The transverse-field Ising model on a strip of 8 edge-sharing triangles, at Γ = 1

With Pauli matrices on 10 sites, H = C − Γ Σ Xᵢ and C = Σ J ZᵢZⱼ over 17 bonds:
J = 1 on 1–3, 2–3, 3–4, 3–5, 4–5, 4–6, 5–7, 6–7, 6–8, 7–8, 8–9, 8–10
J = −1 on 1–2, 2–4, 5–6, 7–9, 9–10
Bound the lowest energy E₀.

Bounds are rounded outwards (lower ones down, upper ones up), and the values g(b) are rounded down before they are summed. Errors come from the printed bounds.

C is least, −13, in 2 configurations, such as {3,5,6,8} down, which frustrates 3–5, 6–8. So −13 − 10×1 = −23 ≤ E₀ ≤ −13. Give each site half of its bonds' energy, of size at most ½Σ|J|. Xᵢ anticommutes with that, so E₀ ≥ −2×√(1² + 1²) − 2×√(1² + 1.5²) − 6×√(1² + 2²) ≥ −19.851. That ignores frustration. Sharing out only 0.7C, and bounding the rest by C's minimum, E₀ ≥ −0.3×13 − 2×√(1² + 0.7²) − 2×√(1² + 1.05²) − 6×√(1² + 1.4²) ≥ −19.565.

No off-diagonal element is positive, so E₀ ≥ min Hψ/ψ over configurations, for any ψ > 0 (Barta). Take ψ = r^(C/2) with r = 0.664. If flipping site i raises C by 2bᵢ, then Hψ/ψ = Σ g(bᵢ) with g(b) = −b/2 − 0.664ᵇ, which is at least −2.195 at b = 4, −1.793 at 3, −1.441 at 2, −1.164 at 1, −1 at 0, −1.007 at −1, −1.269 at −2, −1.916 at −3, −3.145 at −4. The worst configuration at each value of C:
C | configurations | down spins of the worst | Hψ/ψ
−13 | 2 | {3,5,6,8} | 2g(4) + 2g(3) + 6g(2) ≥ −16.622
−11 | 10 | {1,2,4,8} | 2g(4) + 2g(3) + 4g(2) + 2g(0) ≥ −15.74
−9 | 24 | {3,5,6} | 2g(4) + g(3) + 4g(2) + g(1) + g(0) + g(−2) ≥ −15.38
−7 | 50 | {2,3,5,6,8} | g(4) + g(3) + 5g(2) + 2g(0) + g(−3) ≥ −15.109
−5 | 94 | {3,4,5,6,8} | g(4) + g(3) + 3g(2) + g(1) + 3g(0) + g(−4) ≥ −15.62
−3 | 132 | {1,2,4} | g(4) + g(3) + 2g(2) + g(1) + 3g(0) + g(−2) + g(−4) ≥ −15.448
−1 | 160 | {3,5} | g(3) + 3g(2) + g(1) + 3g(0) + 2g(−4) ≥ −16.57
1 | 196 | {1,2,5} | 3g(2) + 2g(1) + 2g(0) + g(−2) + 2g(−4) ≥ −16.21
3 | 190 | {3…8} | 2g(2) + 2g(1) + 2g(0) + 2g(−2) + 2g(−4) ≥ −16.038
5 | 114 | {1,2} | g(2) + 2g(1) + 2g(0) + 3g(−2) + 2g(−4) ≥ −15.866
7 | 40 | {1,3…8} | g(2) + g(1) + g(0) + g(−1) + 4g(−2) + 2g(−4) ≥ −15.978
9 | 10 | {2} | g(1) + g(0) + g(−1) + 5g(−2) + 2g(−4) ≥ −15.806
11 | 2 | {2,9} | 2g(−1) + 6g(−2) + 2g(−4) ≥ −15.918
So Barta's bound is E₀ ≥ −16.622.

The eigenvector certifies −15.21896 ≤ E₀ ≤ −15.21895. It has mean X ≈ 0.49, and weight ≈ 0.48 on the 2 minima of C. Optimized Barta and Rayleigh bounds, with sizes counted after symmetry, and errors from that upper end relative to the 2.21895 that it gains below −13:
  log ψ ∝ C (1 parameter): −16.610 (63%) and −14.904 (14%)
  a weight per bond (9 parameters): −15.792 (26%) and −15.058 (7.3%)
  + ZᵢZⱼ at distance 2 (16 parameters, 0.2 s): −15.487 (12%) and −15.171 (2.2%)
  + all ZᵢZⱼ (25 parameters): −15.433 (9.6%) and −15.185 (1.5%)
  + any function of each bᵢ (32 parameters, 0.2 s): −15.302 (3.7%) and −15.208 (0.49%)
Minimizing ⟨H⟩ subject only to ⟨O†O⟩ ≥ 0 needs no enumeration. It gives −15.866 (29%; 80 moments) with O spanned by 1 and single Paulis, −15.782 (25%; 194 moments) with bond ZZ too and −15.239 (0.90%; 1354 moments, 1 s) with all bond strings.

The two simple lower bounds at other fields, each retuned, with wC shared out among the sites and the rest bounded by C's minimum:
Γ | w | anticommutation ≥ | r | Barta ≥ | E₀ ≤
0.25 | 0.15 | −14.65 | 0.46 | −13.39 | −13.13
3 | 1 | −34.67 | 0.848 | −32.71 | −31.59
10 | 1 | −101.52 | 0.951 | −100.83 | −100.44